Stretching zero-point energy of methanesulfonyl fluoride

Consider the 7 bonds of methanesulfonyl fluoride (SMILES CS(=O)(=O)F), leaving out all other motion: 1 is C–S (1.786 Å, a = 1.73 Å⁻¹); 2 and 3 are O–S (1.447 Å, a = 2.22 Å⁻¹); 4 is S–F (1.630 Å, a = 1.91 Å⁻¹); 5 and 6 are C–H (1.097 Å, a = 1.91 Å⁻¹); 7 is C–H (1.098 Å, a = 1.91 Å⁻¹). With Δrᵢ a bond's extension and aᵢ its Morse parameter, let xᵢ = aᵢΔrᵢ ∈ ℝ, pᵢ = −i∂/∂xᵢ and yᵢ = 1 − exp(−xᵢ). Wilson's kinetic matrix and B3LYP/def2-SVP force constants, rounded and without couplings under 0.4%, give symmetric matrices g and f. In cm⁻¹, H = p·gp + y·fy, with

p·gp = 5.78p₁² + 7.79(p₂² + p₃²) + 5.16p₄² + 66.1(p₅² + p₆² + p₇²) − 1.4(p₁p₂ + p₁p₃) − 0.42p₁p₄ − 2.9(p₁p₅ + p₁p₆) − 2.6p₁p₇ − 2.8p₂p₃ − 1.3(p₂p₄ + p₃p₄) − 3.8p₅p₆ − 3.6(p₅p₇ + p₆p₇),
y·fy = 26800y₁² + 54000(y₂² + y₃²) + 28600y₄² + 38000(y₅² + y₆²) + 37700y₇² + 690(y₁y₂ + y₁y₃) + 1700y₁y₄ + 420y₁y₇ + 1000(y₂y₄ + y₃y₄).

Bound its lowest eigenvalue E. All claims are about this model, not about experiment.

Bounds, including any figure marked "at least", are rounded outwards (lower ones down, upper ones up); within lower bounds, ε and d·η/2 are rounded up, and the bonds' energies down. The percentages below come from the printed numbers.

Uncoupled, each bond would be a Morse oscillator with energy √(gᵢᵢfᵢᵢ) − gᵢᵢ/4, in all 392.133 + 2·646.636 + 382.866 + 2·1568.341 + 1562.072 = 6767.025. Since |2gᵢⱼpᵢpⱼ| ≤ ε(gᵢᵢpᵢ² + gⱼⱼpⱼ²) for ε = |gᵢⱼ|/√(gᵢᵢgⱼⱼ), and likewise for f, paying for the cross terms leaves the shares (0.534, 0.612, 0.612, 0.755, 0.868, 0.868, 0.877) of the gᵢᵢ and (0.942, 0.977, 0.977, 0.943, 1, 1, 0.993) of the fᵢᵢ. So E ≥ 278.37 + 2·500.32 + 323.16 + 2·1462.22 + 1458.65 = 5985.26, and with one quantum in bond 1 the next level is at least 6537.37.

Completing a square with any vector field F(x) gives p·gp ≥ div F − F·g⁻¹F. Take F = N(y − η) for a matrix N with diagonal d, so that div F = Σdᵢ(1 − yᵢ), and put η = f⁻¹d/2. What remains is a quadratic form, and

E ≥ tr N − d·η/2 whenever f − Nᵀg⁻¹N ⪰ 0.

For N = diag(255.6, 526.3, 526.3, 327.9, 1501.6, 1501.6, 1502.6) that matrix has the pivots 14900, 15600, 11200, 4160, 3180, 2310, 6.52, and E ≥ 6141.9 − 48.59. The choice N = √(gf) makes the matrix vanish. Its trace is half the sum of the harmonic frequencies 738.1, 777.6, 1191.4, 1408.9, 3077.6, 3203.6, 3215.0, which before their rounding is at least 6806.117. It has d = (388.86, 644.41, 644.41, 381.58, 1584.36, 1584.36, 1578.12) and η = (0.00674, 0.00587, 0.00587, 0.00627, 0.0208, 0.0208, 0.0209), whose unrounded values give d·η/2 ≤ 55.801.

From above, take the product of exp(−bᵢ(1 − mᵢ)xᵢ + bᵢyᵢ), with b = (68.09, 83.26, 83.26, 74.45, 23.98, 23.98, 23.88) and means ⟨y⟩ = m = (0.00683, 0.0059, 0.0059, 0.00631, 0.0209, 0.0209, 0.0209). Its energy is 3355.76 (kinetic) + 3355.46 (variances) + 56.08 (m·fm). Ritz's method multiplies it by polynomials in y. Each distance below is to the best opposite bound, 6750.316 or 6750.362, relative to the anharmonic correction 55.801.

method | bound | distance | time
N diagonal | ≥ 6093.31 | 1180% | 30 ms
N on bonds that meet (31 entries) | ≥ 6749.61 | 1.3% | 40 ms
N full (49 entries) | ≥ 6750.316 | 0.082% | 40 ms
degree 0 (1 function) | ≤ 6767.4 | 31% | 50 ms
degree 2 (36 functions) | ≤ 6750.74 | 0.76% | 50 ms
degree 4 (330 functions) | ≤ 6750.371 | 0.099% | 80 ms
degree 6 (1716 functions) | ≤ 6750.362 | 0.082% | 200 ms

Temple's inequality cannot start, since 6537.37 is 213 below the trial energy. So 6750.316 ≤ E ≤ 6750.362 for methanesulfonyl fluoride, and the uncoupled value is too high by at least 16.

Forcing some entries of N to zero, and maximizing its trace again, shows what the 5 kinds of pair with the largest |NᵢⱼNⱼᵢ| are worth; the loss is the fall in the lower bound. Couplings are relative to the geometric mean of the diagonal, and the correlation of the y's is the Ritz state's.

pairs | bonds | in g | in f | correlation | loss
(2,3) | O–S, O–S | −0.180 | 0 | −0.092 | 120
(1,2) (1,3) | C–S, O–S | −0.104 | 0.009 | −0.059 | 72
(1,5) (1,6) | C–S, C–H | −0.074 | 0 | −0.031 | 82
(2,4) (3,4) | O–S, S–F | −0.103 | 0.013 | −0.059 | 68
(5,6) | C–H, C–H | −0.029 | 0 | −0.014 | 45

For other masses, recalculate the full N, and the Ritz value at degree 6 with b and m adapted to the new g. A deuteron on bond 5 makes g₅₅ = 35.61 and 6335.255 ≤ E ≤ 6335.304. A deuteron on bond 7 makes g₇₇ = 35.61 and 6337.023 ≤ E ≤ 6337.072. In this model deuterium therefore prefers bond 5 (C–H), by at least 1.7 cm⁻¹.

Gaps and ratios use the printed bounds unless stated. Intermediate decimals and uncertified values are each rounded from full precision. The final lower bound is that of the full N, kept to eight decimals.